BC¹⁰⁺ at a bond length of 0.8: bounding the electron's mean position along the axis from both sides by a moment bootstrap

An electron moves around two fixed nuclei on the z axis: A, of charge 6, at z = −0.4, and B, of charge 5, at z = 0.4. Its distances are a from A and b from B. E is the ground-state energy. In atomic units, without the constant Coulomb energy between A and B,
  H = −∇²/2 + V, with V = −6/a − 5/b.
Take it as known from a trial state that E ≤ −24.4869. The trial state's other means are not bounds, however. The task is to bound the electron's mean position along the axis in the exact state, without a basis set.

The configurations are |a − b| ≤ 0.8 ≤ a + b. Let c = (a² + b² − 0.64)/(2ab), the cosine of the angle between the directions to A and B. The lowest state is unique and has no nodes, so it is a function of a and b. With Δ = ∇²,
  |∇a|² = 1, |∇b|² = 1, ∇a·∇b = c, Δa = 2/a, Δb = 2/b.
The quantity to bound is the mean of O = 5a²/8 − 5b²/8. In the trial state, which comes from a large variational calculation, this mean is about −0.337 (computed).

Let ψ be the lowest state, ⟨X⟩ the mean of X with weight |ψ|², and g = ∇ ln ψ. For any function f, ⟨f(H − E)⟩ = 0, which after integrating by parts reads
  ⟨f|g|²/2 + f(V − E) − Δf/4⟩ = 0.
For any vector field Y, integrating by parts gives
  ⟨Y·g + div Y/2⟩ = 0,
where div(h∇v) = ∇h·∇v + hΔv. Here Y and ∇f must stay bounded near the charges, have no jumps, and grow at most like a power, so that no boundary term is left. The bootstrap keeps a few of these identities, forgets that they come from a wave function, and allows any probability distribution of the configuration and of g that satisfies them. The bound is the most extreme mean of any allowed distribution. An identity that this distribution already satisfies can't improve it alone. One that it violates may not either, if other distributions tie with it. To prove a bound, add the identities with multipliers, so that f and Y become sums. Completing the square in g gives
  ⟨f(V − E) − Δf/4 + div Y/2 − |Y|²/(2f)⟩ ≤ 0, provided that f ≥ 0.
As f ≥ 0, this stays true with E raised to −24.4869. Call the function in these brackets U. Then if O + U ≥ C everywhere, ⟨O⟩ ≥ C, and if O − U ≤ C everywhere, ⟨O⟩ ≤ C. “Proved” means that this was verified rigorously for all configurations by Bernstein subdivision. Proved bounds are rounded outwards. Limits are for ε → 0⁺, and a vanishing probability can still add to a mean that is large there. The distributions are rounded, so they meet even the kept identities only to within about 3% of their terms.

Each round scans a list of 27 simple identities (28 for the upper bound) for single additions, taking each f with its matching Y. It also looks for groups, by adding all the identities up to some degree and, if they gain, dropping the least useful in turn. It sets aside additions that gain too little, are numerically doubtful, or would bring more than 6 new identities or 14 in all. Of the rest it keeps the one with the largest estimate of ln(old gap/new gap)/(n + 1), even if another has a better bound. Here n is the number of identities added, and the gap is to the trial state's mean of O. Any other additions shown are picked afterwards, and only if their bounds are worse and don't nearly tie. The tests on the distributions also come afterwards, and play no part in the choice.

First the lower bound. Start with (1), (2) and (3):
  (1) f = 1: ⟨|g|²⟩/2 − 6⟨1/a⟩ − 5⟨1/b⟩ − E = 0.
  (2) Y = ∇a: ⟨∇a·g⟩ + ⟨1/a⟩ = 0.
  (3) Y = ∇b: ⟨∇b·g⟩ + ⟨1/b⟩ = 0.
No bound is found with these alone, so the search first adds (4), (5) and (6):
  (4) f = b: ⟨b|g|²⟩/2 − ⟨1/b⟩/2 − 5 − 6⟨b/a⟩ − E⟨b⟩ = 0.
  (5) Y = b∇a: ⟨b∇a·g⟩ + ⟨b/a⟩ + ⟨c⟩/2 = 0.
  (6) Y = b∇b: ⟨b∇b·g⟩ + 3/2 = 0.
With f = 0.0016 + 0.1373b and Y = (0.001 + 0.84b)∇a + (0.098 − 0.037b)∇b, ⟨O⟩ ≥ −0.398 is proved.
The allowed distribution with the smallest ⟨O⟩ is about this one (computed), which no wave function has:
  probability 0.906 at a = 0.154, b = 0.803 (on the side of A), with g = −6.04∇a − 0.61∇b
  probability 0.063 at a = 0.5, b = 1.3 (on the axis, on the side of A), with g = −6.07∇a − 0.28∇b
  probability 0.016 at a = 0.84, b = 0.04 (on the axis, on the side of B), with g = −4.88∇a − 13.6∇b
  probability 0.015 at a = 0.77, b = 0.03 (between A and B, on the side of B), with g = −4.6∇a − 16.9∇b

Round 1. Some of the candidate identities, tested on this distribution with E = −24.4869:
  (7) Y = a∇b: ⟨a∇b·g⟩ + ⟨a/b⟩ + ⟨c⟩/2 = 0.
    Here the left side is −0.773 + 0.919 + 0.084 ≈ 0.230.
  (8) f = a²b: ⟨a²b|g|²⟩/2 − ⟨a²/b⟩/2 − 3⟨b⟩/2 − 5⟨a²⟩ − 6⟨ab⟩ − ⟨ac⟩ − E⟨a²b⟩ = 0.
    Here the left side is 0.84 − 0.31 − 1.22 − 0.29 − 0.92 − 0.05 + 0.94 ≈ −1.01.
  (9) Y = a²b∇a: ⟨a²b∇a·g⟩ + 2⟨ab⟩ + ⟨a²c⟩/2 = 0.
    Here the left side is −0.241 + 0.308 + 0.010 ≈ 0.077.
  (10) Y = a²b∇b: ⟨a²b∇b·g⟩ + 3⟨a²⟩/2 + ⟨abc⟩ = 0.
    Here the left side is −0.164 + 0.086 + 0.054 ≈ −0.024.
  (11) f = a²: ⟨a²|g|²⟩/2 − 3/2 − 5⟨a²/b⟩ − 6⟨a⟩ − E⟨a²⟩ = 0.
    Here the left side is 3.32 − 1.50 − 3.09 − 1.18 + 1.41 ≈ −1.04.
  (12) Y = a²∇a: ⟨a²∇a·g⟩ + 2⟨a⟩ = 0.
    Here the left side is −0.331 + 0.392 ≈ 0.061.
  (13) Y = a²∇b: ⟨a²∇b·g⟩ + ⟨a²/b⟩ + ⟨ac⟩ = 0.
    Here the left side is −0.446 + 0.618 + 0.049 ≈ 0.221.
Adding identities to those kept so far would give (computed):
  (7): ⟨O⟩ ≥ −0.394
  (8), (9) and (10): ⟨O⟩ ≥ −0.377
  (11), (12) and (13): ⟨O⟩ ≥ −0.393
Keep (8), (9) and (10). Leaving one of them out would give, for example (computed):
  (8) and (9) alone: no gain (meaning under about 1% of what is left to gain)
  (8) and (10) alone: no gain
With f = 0.00095 + 0.1062b + 0.0016a²b and Y = (0.65b + 0.21a²b)∇a + (0.076 − 0.036b − 0.22a²b)∇b, ⟨O⟩ ≥ −0.378 is proved.
The allowed distribution with the smallest ⟨O⟩ is about this one (computed), which no wave function has:
  probability 0.8097 at a = 0.148, b = 0.806 (on the side of A), with g = −6.09∇a − 0.5∇b
  probability 0.099 at a = 0.3, b = 1.1 (on the axis, on the side of A), with g = −6.24∇a − 0.12∇b
  probability 0.078 at a = 0.55, b = 0.43 (on the side of B), with g = −6.55∇a − 0.68∇b
  probability 0.013 at a = 0.77, b = 0.03 (between A and B, on the side of B), with g = −5.58∇a − 17.1∇b
  probability 0.0003 at a = 4.4, b = 4.5 (on the side of A), with g = −34.3∇a + 31.1∇b

Round 2. Some of the candidate identities, tested on this distribution with E = −24.4869:
  (11) as above.
    Here the left side is 1.64 − 1.50 − 1.72 − 1.22 + 1.56 ≈ −1.24.
  (12) as above.
    Here the left side is −0.248 + 0.408 ≈ 0.160.
  (13) as above.
    Here the left side is −0.150 + 0.343 + 0.023 ≈ 0.216.
  (14) Y = a∇a: ⟨a∇a·g⟩ + 3/2 = 0.
    Here the left side is −1.09 + 1.50 ≈ 0.41.
  (15) f = a: ⟨a|g|²⟩/2 − ⟨1/a⟩/2 − 6 − 5⟨a/b⟩ − E⟨a⟩ = 0.
    Here the left side is 4.45 − 2.98 − 6.00 − 3.05 + 4.99 ≈ −2.59.
  (7) as above.
    Here the left side is −0.403 + 0.609 + 0.084 ≈ 0.290.
Adding identities to those kept so far would give (computed):
  (11), (12) and (13): ⟨O⟩ ≥ −0.362
  (14): ⟨O⟩ ≥ −0.374
  (7), (14) and (15): ⟨O⟩ ≥ −0.364
Keep (11), (12) and (13). Leaving one of them out would give, for example (computed):
  (11) and (12) alone: ⟨O⟩ ≥ −0.370
  (11) and (13) alone: ⟨O⟩ ≥ −0.370
With f = 0.03997 + 0.1323b − 0.029a² + 0.012a²b and Y = (0.203 + 0.84b − 0.3a² + 0.33a²b)∇a + (0.1079 − 0.04b + 0.25a² − 0.36a²b)∇b, ⟨O⟩ ≥ −0.363 is proved.
One more round was tried, but did not end in a better proved bound.

Now the upper bound. Start with (1), (2) and (3).
No bound is found with these alone, so the search first adds (7) and (15).
With f = 0.001 + 0.097a and Y = 0.08∇a + (0.5a − 0.002)∇b, ⟨O⟩ ≤ 0.18 is proved.
The allowed distribution with the largest ⟨O⟩ is about this one (computed), which no wave function has:
  probability 0.3 at a = 0.967, b = 0.167 (on the axis, on the side of B), with g = −0.84∇a − 5.08∇b
  probability 0.26 at a = 1, b = 0.2 (on the axis, on the side of B), with g = −0.82∇a − 5.08∇b
  probability 0.24 at a = 0.062, b = 0.838 (on the side of A), with g = −11.4∇a − 4.13∇b
  probability 0.2 at a = 0.0435, b = 0.7565 (between A and B, on the side of A), with g = −15.3∇a − 3.8∇b

Round 1. Some of the candidate identities, tested on this distribution with E = −24.4869:
  (6) as above.
    Here the left side is −1.15 + 1.50 ≈ 0.35.
  (14) as above.
    Here the left side is −3.56 + 1.50 ≈ −2.06.
  (16) f = a³: ⟨a³|g|²⟩/2 − 3⟨a⟩ − 5⟨a³/b⟩ − 6⟨a²⟩ − E⟨a³⟩ = 0.
    Here the left side is 9.3 − 1.7 − 14.6 − 3.3 + 13.0 ≈ 2.7.
  (17) Y = a³∇a: ⟨a³∇a·g⟩ + 5⟨a²⟩/2 = 0.
    Here the left side is −3.14 + 1.35 ≈ −1.79.
  (18) Y = a³∇b: ⟨a³∇b·g⟩ + ⟨a³/b⟩ + 3⟨a²c⟩/2 = 0.
    Here the left side is −3.14 + 2.92 + 0.81 ≈ 0.59.
  (4) as above.
    Here the left side is 32.6 − 1.8 − 5.0 − 41.0 + 11.1 ≈ −4.1.
  (5) as above.
    Here the left side is −5.16 + 6.83 + 0.26 ≈ 1.93.
  (19) f = b²: ⟨b²|g|²⟩/2 − 3/2 − 6⟨b²/a⟩ − 5⟨b⟩ − E⟨b²⟩ = 0.
    Here the left side is 25.3 − 1.5 − 32.2 − 2.3 + 7.4 ≈ −3.3.
  (20) Y = b²∇a: ⟨b²∇a·g⟩ + ⟨b²/a⟩ + ⟨bc⟩ = 0.
    Here the left side is −3.79 + 5.37 + 0.08 ≈ 1.66.
  (21) Y = b²∇b: ⟨b²∇b·g⟩ + 2⟨b⟩ = 0.
    Here the left side is −0.713 + 0.909 ≈ 0.196.
Adding identities to those kept so far would give (computed):
  (6): no gain
  (14): ⟨O⟩ ≤ 0.05
  (16), (17) and (18): ⟨O⟩ ≤ −0.20
  (4), (5) and (6): ⟨O⟩ ≤ 0.04
  (19), (20) and (21): ⟨O⟩ ≤ 0.07
Keep (16), (17) and (18). Leaving one of them out would give, for example (computed):
  (16) and (18) alone: ⟨O⟩ ≤ −0.17
  (16) and (17) alone: ⟨O⟩ ≤ 0.07
With f = 0.0678 + 0.025a + 0.33a³ and Y = (0.42 + 0.3a³)∇a + (0.02 + 0.3a + 2a³)∇b, ⟨O⟩ ≤ −0.193 is proved.
The allowed distribution with the largest ⟨O⟩ is about this one (computed), which no wave function has:
  probability 0.77 at a = 0.22, b = 0.763 (on the side of A), with g = −5.51∇a − 1.4∇b
  probability 0.23 at a = 0.76, b = 0.43 (on the side of B), with g = −2.38∇a − 4.86∇b
  probability 1.2ε at a = ε, b = 0.8 + ε (at A), with g = −6.19∇a − 0.29∇b
  probability 0.62ε at a = 0.8 + ε, b = ε (at B), with g = −2.23∇a − 5∇b
  probability 0.0075ε³ at a = 1/ε, b = 1/ε + 0.8 (far away, on the axis, on the side of A), with g = −0.91∇a − 6.06∇b

Round 2. Some of the candidate identities, tested on this distribution with E = −24.4869:
  (5) as above.
    Here the left side is −3.54 + 3.76 + 0.01 ≈ 0.23.
  (8) as above.
    Here the left side is 1.60 − 0.38 − 1.03 − 0.85 − 1.23 − 0.03 + 2.28 ≈ 0.36.
  (9) as above.
    Here the left side is −0.396 + 0.409 + 0.012 ≈ 0.025.
  (10) as above.
    Here the left side is −0.391 + 0.255 + 0.010 ≈ −0.126.
  (14) as above.
    Here the left side is −1.50 + 1.50 ≈ 0.00.
  (6) as above.
    Here the left side is −1.26 + 1.50 ≈ 0.24.
  (22) Y = ab∇a: ⟨ab∇a·g⟩ + 3⟨b⟩/2 + ⟨ac⟩/2 = 0.
    Here the left side is −0.95 + 1.03 + 0.01 ≈ 0.09.
Adding identities to those kept so far would give (computed):
  (5): ⟨O⟩ ≤ −0.204
  (8), (9) and (10): ⟨O⟩ ≤ −0.246
  (14): no gain
  (6): ⟨O⟩ ≤ −0.202
  (22): ⟨O⟩ ≤ −0.201
Keep (8), (9) and (10). Leaving one of them out would give, for example (computed):
  (8) and (10) alone: ⟨O⟩ ≤ −0.244
  (8) and (9) alone: ⟨O⟩ ≤ −0.204
With f = 0.0978 + 0.091a + 0.393a³ − 0.25a²b and Y = (0.65 + 0.4a³ − 0.2a²b)∇a + (0.022 + 0.6a + 2.5a³ − 1.7a²b)∇b, ⟨O⟩ ≤ −0.242 is proved.
The allowed distribution with the largest ⟨O⟩ is about this one (computed), which no wave function has:
  probability 0.557 at a = 0.373, b = 0.716 (on the side of A), with g = −5.12∇a − 1.62∇b
  probability 0.23 at a = 0.113, b = 0.872 (on the side of A), with g = −6.12∇a − 0.7∇b
  probability 0.13 at a = 0.075, b = 0.725 (between A and B, on the side of A), with g = −6.26∇a − 0.59∇b
  probability 0.076 at a = 0.835, b = 0.277 (on the side of B), with g = −2.38∇a − 4.66∇b
  probability 0.007 at a = 0.77, b = 0.03 (between A and B, on the side of B), with g = −2.42∇a − 4.65∇b
  probability 0.0058ε³ at a = 1/ε + 0.8, b = 1/ε (far away, on the axis, on the side of B), with g = −1.4∇a − 5.59∇b

Round 3. Some of the candidate identities, tested on this distribution with E = −24.4869:
  (5) as above.
    Here the left side is −3.99 + 4.13 + 0.03 ≈ 0.17.
  (14) as above.
    Here the left side is −1.52 + 1.50 ≈ −0.02.
  (23) Y = b³∇a: ⟨b³∇a·g⟩ + ⟨b³/a⟩ + 3⟨b²c⟩/2 = 0.
    Here the left side is −2.39 + 2.56 + 0.09 ≈ 0.26.
Adding identities to those kept so far would give (computed):
  (5): ⟨O⟩ ≤ −0.253
  (14): ⟨O⟩ ≤ −0.248
  (23): ⟨O⟩ ≤ −0.263
Keep (23). With f = 0.0799 + 0.076a + 0.33a³ − 0.25a²b and Y = (0.476 + 0.44a³ − 0.5a²b + 0.1b³)∇a + (0.05 + 0.43a + 2.1a³ − 1.6a²b)∇b, ⟨O⟩ ≤ −0.259 is proved.
The allowed distribution with the largest ⟨O⟩ is about this one (computed), which no wave function has:
  probability 0.609 at a = 0.35, b = 0.76 (on the side of A), with g = −5.05∇a − 1.5∇b
  probability 0.16 at a = 0.176, b = 0.935 (on the side of A), with g = −6.21∇a − ∇b
  probability 0.13 at a = 0.055, b = 0.745 (between A and B, on the side of A), with g = −6.18∇a − 0.84∇b
  probability 0.069 at a = 0.76, b = 0.22 (on the side of B), with g = −2.42∇a − 4.37∇b
  probability 0.024 at a = 0.74, b = 0.06 (between A and B, on the side of B), with g = −2.44∇a − 4.46∇b
  probability 0.008 at a = 1.5, b = 0.7 (on the axis, on the side of B), with g = −1.3∇a − 5.76∇b

Round 4. Some of the candidate identities, tested on this distribution with E = −24.4869:
  (19) as above.
    Here the left side is 9.8 − 1.5 − 18.7 − 3.7 + 14.0 ≈ −0.1.
  (6) as above.
    Here the left side is −1.45 + 1.50 ≈ 0.05.
  (4) as above.
    Here the left side is 12.2 − 0.9 − 5.0 − 23.8 + 17.9 ≈ 0.4.
  (5) as above.
    Here the left side is −4.05 + 3.96 + 0.02 ≈ −0.07.
  (11) as above.
    Here the left side is 2.18 − 1.50 − 2.65 − 1.98 + 3.70 ≈ −0.25.
  (12) as above.
    Here the left side is −0.616 + 0.661 ≈ 0.045.
  (13) as above.
    Here the left side is −0.506 + 0.530 + 0.032 ≈ 0.056.
  (14) as above.
    Here the left side is −1.51 + 1.50 ≈ −0.01.
Adding identities to those kept so far would give (computed):
  (6): no gain
  (4), (5) and (6): ⟨O⟩ ≤ −0.266
  (11), (12) and (13): ⟨O⟩ ≤ −0.274
  (14): no gain
  (13) and (19): ⟨O⟩ ≤ −0.284
Keep (13) and (19). Leaving one of them out would give, for example (computed):
  (19) alone: no gain
  (13) alone: ⟨O⟩ ≤ −0.273
With f = 0.1038 + 0.088a − 0.013b² + 0.384a³ − 0.277a²b and Y = (0.608 + 0.43a³ − 0.3a²b + 0.04b³)∇a + (0.048 + 0.36a + 0.5a² + 2.2a³ − 2a²b)∇b, ⟨O⟩ ≤ −0.281 is proved.

Together, −0.363 ≤ ⟨O⟩ ≤ −0.281.